Ising model on the checkerboard lattice, with J₁, J₂, J₂′, J₃, J₄ and h

The infinite checkerboard lattice consists of the integer points (x, y) with x + y odd, with metric R² = x² + y². Only symmetries that also keep the grid of points with x and y both even count. Each site has a spin σ = ±1, and H = Σ J σᵢσⱼ − Σ h σᵢ, counting each pair once, with couplings labelled by symmetry class.

class | R² | example | pairs per site
1 | 2 | (1,0) to (0,1) | 2
2 | 4 | (−1,0) to (1,0) | 1
2′ | 4 | (0,1) to (2,1) | 1
3 | 8 | (−1,0) to (1,2) | 2
4 | 10 | (3,0) to (0,1) | 4

Bound the ground-state energy per site, E₀, for (J₁, J₂, J₂′, J₃, J₄, h) = (4, −2, 1, −1, −2, 1), (10, 4, −6, 1, −3, 30), (6, 3, 3, 2, −2, 35), (−12, 2, 10, 3, 2, 23) and (5, 2, 3, 5, 3, 67).

With spatial averages M = ⟨σ⟩ and C = ⟨σᵢσⱼ⟩, the energy per site is E = 2J₁C₁ + J₂C₂ + J₂′C₂′ + 2J₃C₃ + 4J₄C₄ − hM. An inequality that holds in every state of a small cluster can be averaged over all the cluster's symmetry images. That makes it a linear constraint on these moments in any configuration, periodic or not. Below, a, b, c, … are the values on a cluster's sites, in order, and brackets give the classes of their pairs. Each step adds a constraint that the last optimum violates, and minimizes E again. The steps were picked from a wider search, with the final certificate known.

For (4, −2, 1, −1, −2, 1), E = −M + 8C₁ − 2C₂ + C₂′ − 2C₃ − 8C₄. Term by term, E ≥ −22 at the moments (M, C₁, C₂, C₂′, C₃, C₄) = (1, −1, 1, −1, 1, 1).
On the pair a (1,0), b (0,1) [in class 1], L₁ = ⟨(1−a)(1−b)⟩ = 1 − 2M + C₁ ≥ 0. It was −2 at the last optimum; now linear programming gives E ≥ −21 at (0, −1, 1, −1, 1, 1).
On the triangle a (1,0), b (3,0), c (0,1) [ac in class 1; ab in 2; bc in 4], ⟨(a−b+c)²⟩ = 3 + 2C₁ − 2C₂ − 2C₄ ≥ 1, as the sum is odd, so L₂ = 1 + C₁ − C₂ − C₄ ≥ 0. It was −2; now E ≥ −17 at (0, −1, −1, −1, 1, 1).
On (−2,−1), (1,0), (0,1) [bc in 1; ac in 3; ab in 4], (b+c−a)² ≥ 1 gives L₃ = 1 + C₁ − C₃ − C₄ ≥ 0. It was −2; now E ≥ −13 at (0, −1, −1, −1, −1, 1).
On (0,−1), (3,0), (1,2) [bc in 3; ab, ac in 4], (b+c−a)² ≥ 1 gives L₄ = 1 + C₃ − 2C₄ ≥ 0. It was −2; now E ≥ −31/3 at (0, −1, −1/3, −1, −1/3, 1/3).
On (1,0), (0,1), (2,1) [ab, ac in 1; bc in 2′], (a+b+c)² ≥ 1 gives L₅ = 1 + 2C₁ + C₂′ ≥ 0. It was −2; now E ≥ −25/3 at (0, −1, −1/3, 1, −1/3, 1/3).
On (1,0), (−2,1), (0,1) [ac in 1; bc in 2′; ab in 4], (a−b+c)² ≥ 1 gives L₆ = 1 + C₁ − C₂′ − C₄ ≥ 0. It was −4/3; now E ≥ −33/4 at (1/4, −1/2, 0, 0, 0, 1/2).
On a (0,−1), b (1,0), c (3,0), d (0,1) [ab, bd in 1; ad, bc in 2; ac, cd in 4], ⟨(a+b−c+d−1)²⟩ = 5 − 4M + 4C₁ − 4C₄ ≥ 1, so L₇ = 1 − M + C₁ − C₄ ≥ 0. It was −1/4; now E ≥ −8 at (1/3, 0, 1/3, −1, 1/3, 2/3).
The certificate is E + 8 = 2L₂ + 3L₃ + L₄ + L₅ + L₇, in which no term is negative. From above, a search of periodic cells suggests σ = −1 only where 3x + y ≡ 1, 3 mod 8 (8-site cell). Per cell 12 of 16, 4 of 8, 4 of 8, 8 of 16 and 8 of 32 pairs are antiparallel, and the moments are (0, −1/2, 0, 0, 0, 1/2), so E₀ = −8.
Relative to the ordering energy (a uniformly random configuration’s energy minus this one’s), 8, the gap went 175%, 163%, 113%, 63%, 29%, 4.2%, 3.1%, 0, and dropping one constraint reopens it to 25% (L₂), 50% (L₃), 17% (L₄), 25% (L₅) or 3.1% (L₇). The simpler choice of σ = −1 only where y ≡ 0 mod 3 (6-site cell) has moments (1/3, −1/3, 1/3, 1/3, −1/3, 1/3), so the certificate's nonzero terms are L₃ = 2/3 and L₅ = 2/3, and it lies 3·(2/3) + 2/3 = 8/3 above the lower bound.

For (10, 4, −6, 1, −3, 30), E = −30M + 20C₁ + 4C₂ − 6C₂′ + 2C₃ − 12C₄. With L₁ to L₇, E ≥ −30 at (1, 1, −1, 1, 1, 1).
On (0,−1), (3,0), (0,1) [ac in 2; ab, bc in 4], (a−b+c)² ≥ 1 gives L₈ = 1 + C₂ − 2C₄ ≥ 0. It was −2; now E ≥ −27 at (1/2, 0, −1, 1, −1, 0).
On (−1,0), (1,2) [in class 3], L₉ = ⟨(1−a)(1−b)⟩ = 1 − 2M + C₃ ≥ 0. It was −1; now E ≥ −77/3 at (1/6, −2/3, −1, 1/3, −2/3, 0).
On (−1,0), (1,0), (0,1) [ac, bc in 1; ab in 2], (a+b+c)² ≥ 1 gives L₁₀ = 1 + 2C₁ + C₂ ≥ 0. It was −4/3; now E ≥ −25 at (1/2, 0, −1, 1, 0, 0).
On (−1,0), (1,0) [in class 2], L₁₁ = ⟨(1−a)(1−b)⟩ = 1 − 2M + C₂ ≥ 0. It was −1; now E ≥ −74/3 at (1/3, −1/3, −1/3, 1/3, −1/3, 1/3).
On the square a (0,−1), b (−1,0), c (1,0), d (0,1) [ab, ac, bd, cd in 1; ad, bc in 2], ⟨(a+b+c+d−1)²⟩ = 5 − 8M + 8C₁ + 4C₂ ≥ 1, so L₁₂ = 1 − 2M + 2C₁ + C₂ ≥ 0. It was −2/3; now E ≥ −24 at (1/2, 0, 0, 1/2, 0, 1/2).
The certificate is E + 24 = 12L₁ + 6L₆ + 3L₈ + 2L₉ + L₁₂. Take σ = −1 only at (3,0), (−2,1), (0,1), (3,2), with periods (4,4), (4,−4) (16-site 2√2×2√2 cell). Per cell 16 of 32, 8 of 16, 4 of 16, 16 of 32 and 16 of 64 pairs are antiparallel, which matches the optimum, so E₀ = −24.
Relative to the ordering energy, 24, the gap went 25%, 13%, 6.9%, 4.2%, 2.8%, 0, and dropping one constraint reopens it to 25% (L₁), 13% (L₆) or 2.8% (L₁₂). Dropping just L₈ or L₉ costs nothing. For general couplings the multipliers are (J₂′ + h − 2J₂ − 4J₃ − 4J₄)/2 on L₁, −J₂′ on L₆, (J₂′ − 4J₄)/2 on L₈, 2J₃ on L₉, (2J₂ + 4J₄ + h − 4J₁ − 3J₂′ − 4J₃)/4 on L₁₁ and (4J₁ + 2J₂ + J₂′ + 4J₃ + 4J₄ − h)/4 on L₁₂. Varying J₂′ alone, the proof holds for −10 ≤ J₂′ ≤ −6. Below −10 the structure is beaten by σ = +1 everywhere, with moments (1, 1, 1, 1, 1, 1).

For (6, 3, 3, 2, −2, 35), E = −35M + 12C₁ + 3C₂ + 3C₂′ + 4C₃ − 8C₄. With L₁ to L₁₂, E ≥ −27 at (1, 1, 1, −1, 1, 1).
On (0,1), (2,1) [in class 2′], L₁₃ = ⟨(1−a)(1−b)⟩ = 1 − 2M + C₂′ ≥ 0. It was −2; now E ≥ −43/2 at (1/2, 0, 0, 0, 0, 1/2).
On the centred square a (0,−1), b (2,−1), c (1,0), d (0,1), e (2,1) [ac, bc, cd, ce in 1; ad, be in 2; ab, de in 2′; ae, bd in 3], ⟨(a+b+c+d+e−2)²⟩ = 9 − 20M + 8C₁ + 4C₂ + 4C₂′ + 4C₃ ≥ 1, so L₁₄ = 2 − 5M + 2C₁ + C₂ + C₂′ + C₃ ≥ 0. It was −1/2; now E ≥ −107/5 at (3/5, 1/5, 1/5, 1/5, 1/5, 3/5).
The certificate is E + 107/5 = (58/5)L₁ + (6/5)L₄ + (14/5)L₈ + (13/5)L₉ + (14/5)L₁₃ + (1/5)L₁₄. Take σ = −1 only where 2x − y ≡ 0 mod 5 (10-site √5×√5 cell). Per cell 8 of 20, 4 of 10, 4 of 10, 8 of 20 and 8 of 40 pairs are antiparallel, which matches the optimum, so E₀ = −107/5.
Relative to the ordering energy, 107/5, the gap went 26%, 0.47%, 0, and dropping one constraint reopens it to 17% (L₁), 26% (L₁₃) or 0.47% (L₁₄). Dropping just L₄, L₈ or L₉ costs nothing. As C₂′ = 1/5 − (4/5)L₁ + (2/5)L₄ − (2/5)L₈ − (4/5)L₉ + (3/5)L₁₃ + (2/5)L₁₄, any configuration within ε of E₀ has 1/5 − (4/13)ε ≤ C₂′ ≤ 1/5 + 2ε.

For (−12, 2, 10, 3, 2, 23), E = −23M − 24C₁ + 2C₂ + 10C₂′ + 6C₃ + 8C₄. With L₁ to L₁₄, E ≥ −50 at (0, 1, −1, −1, −1, −1).
On the sites of L₅, (b+c−a)² ≥ 1 gives L₁₅ = 1 − 2C₁ + C₂′ ≥ 0. It was −2; now E ≥ −37 at (1, 1, 1, 1, 1, −1).
On (3,0), (0,1) [in class 4], L₁₆ = ⟨(1−a)(1−b)⟩ = 1 − 2M + C₄ ≥ 0. It was −2; now E ≥ −30 at (0, 1, −1, 1, −1, −1).
On (0,−1), (1,0), (2,1) [ab, bc in 1; ac in 3], (a−b+c)² ≥ 1 gives L₁₇ = 1 − 2C₁ + C₃ ≥ 0. It was −2; now E ≥ −74/3 at (0, 1/6, −1, −2/3, −2/3, −1).
On the sites of L₈, (a+b+c)² ≥ 1 gives L₁₈ = 1 + C₂ + 2C₄ ≥ 0. It was −2; now E ≥ −73/3 at (1/3, 1/3, −1/3, −1/3, −1/3, −1/3).
On a (−1,0), b (1,0), c (0,1), d (1,2) [ac, bc, cd in 1; ab in 2; bd in 2′; ad in 3], ⟨(a+b−c+d−1)²⟩ = 5 − 4M − 6C₁ + 2C₂ + 2C₂′ + 2C₃ ≥ 1, so L₁₉ = 2 − 2M − 3C₁ + C₂ + C₂′ + C₃ ≥ 0. It was −2/3; now E ≥ −117/5 at (1/5, 1/5, 1/5, −3/5, −3/5, −3/5).
On a (0,−1), b (2,−1), c (−1,0), d (1,0), e (3,0), f (0,1), g (2,1), k (−1,2), l (1,2), m (0,3), add these lines, whose means follow the arrows:
  4(d + f) − 4(e + g + l + m) − 8(a + b + c + k) → −40M
  4(ac + be + km) − 2(eg + gl + lm) − 4(ad + bd + cf + fk) → −10C₁
  bg + kl − 2(af + cd) − 4(de + fm) → −10C₂
  6(ab + ck) − 2(dl + fg) → 8C₂′
  4(el + gm) + ag + cl − 2(bf + dk) → 6C₃
  4(ae + ak + bc + cm) + 3(al + bl + cg + gk) + 2(dm + ef) → 32C₄
  4bk − 4em → 0, in a further class 6, with R² = 18
Over 2¹⁰ states the least sum is −30, so L₂₀ = 15 − 20M − 5C₁ − 5C₂ + 4C₂′ + 3C₃ + 16C₄ ≥ 0. It was −24/5; now E ≥ −45/2 at (1/2, 1/2, 1/2, 0, 0, 0).
The certificate is E + 45/2 = (27/16)L₉ + (101/16)L₁₅ + 5L₁₆ + (13/16)L₁₇ + (47/16)L₁₉ + (3/16)L₂₀. Take σ = −1 only at (0,−1), (−1,0), (1,0), (0,1), with periods (4,4), (4,−4) (16-site 2√2×2√2 cell). Per cell 8 of 32, 4 of 16, 8 of 16, 16 of 32 and 32 of 64 pairs are antiparallel, which matches the optimum, so E₀ = −45/2.
Relative to the ordering energy, 45/2, the gap went 122%, 64%, 33%, 9.6%, 8.1%, 4.0%, 0, and dropping one constraint reopens it to 24% (L₁₅), 11% (L₁₆), 3.2% (L₁₇), 8.1% (L₁₉) or 4.0% (L₂₀). Dropping just L₉ costs nothing. The simpler choice of σ = +1 everywhere has moments (1, 1, 1, 1, 1, 1), so the certificate's nonzero term is L₂₀ = 8, and it lies (3/16)·8 = 3/2 above the lower bound.

For (5, 2, 3, 5, 3, 67), E = −67M + 10C₁ + 2C₂ + 3C₂′ + 10C₃ + 12C₄. With L₁ to L₂₀, E ≥ −164/5 at (3/5, 1/5, 1/5, 1/5, 1/5, 1/5).
On a (1,−2), b (0,−1), c (2,−1), d (−1,0), e (1,0), f (−2,1), g (0,1), k (2,1), l (−1,2), m (1,2), add:
  −3(a + f) − 6(b + c + d + e + g + k + l + m) → −54M
  ac + bd + be + ce + dg + eg + ek + fl + gl + gm + km → 11C₁
  bg + ck + de + lm → 4C₂
  ae + bc + dl + em + fg + gk → 6C₂′
  ad + bf + bk + cg + dm + el → 6C₃
  ak + bl + bm + cd + cm + dk + fm + kl → 8C₄
  cl − af → 0, in class 6
Over 2¹⁰ states the least sum is −23, so L₂₁ = 23 − 54M + 11C₁ + 4C₂ + 6C₂′ + 6C₃ + 8C₄ ≥ 0. It was −12/5; now E ≥ −127/4 at (3/4, 1/2, 1/2, 1/2, 1/2, 1/2).
The certificate is E + 127/4 = (83/16)L₁ + (59/8)L₉ + (1/4)L₁₁ + (3/8)L₁₃ + (17/2)L₁₆ + (7/16)L₂₁. Take σ = −1 only at (0,1), with periods (4,0), (0,4) (8-site 2×2 cell). Per cell 4 of 16, 2 of 8, 2 of 8, 4 of 16 and 8 of 32 pairs are antiparallel, which matches the optimum, so E₀ = −127/4.
Relative to the ordering energy, 127/4, the gap went 3.3%, 0, and dropping one constraint reopens it to 3.4% (L₁), 21% (L₉), 0.26% (L₁₁), 0.34% (L₁₃), 13% (L₁₆) or 3.3% (L₂₁). As C₂′ = 1/2 − (11/8)L₁ − (3/4)L₉ − (1/2)L₁₁ + (1/4)L₁₃ − L₁₆ + (1/8)L₂₁, any configuration within ε of E₀ has 1/2 − 2ε ≤ C₂′ ≤ 1/2 + (2/3)ε.

The searches whose results were kept took 1 s.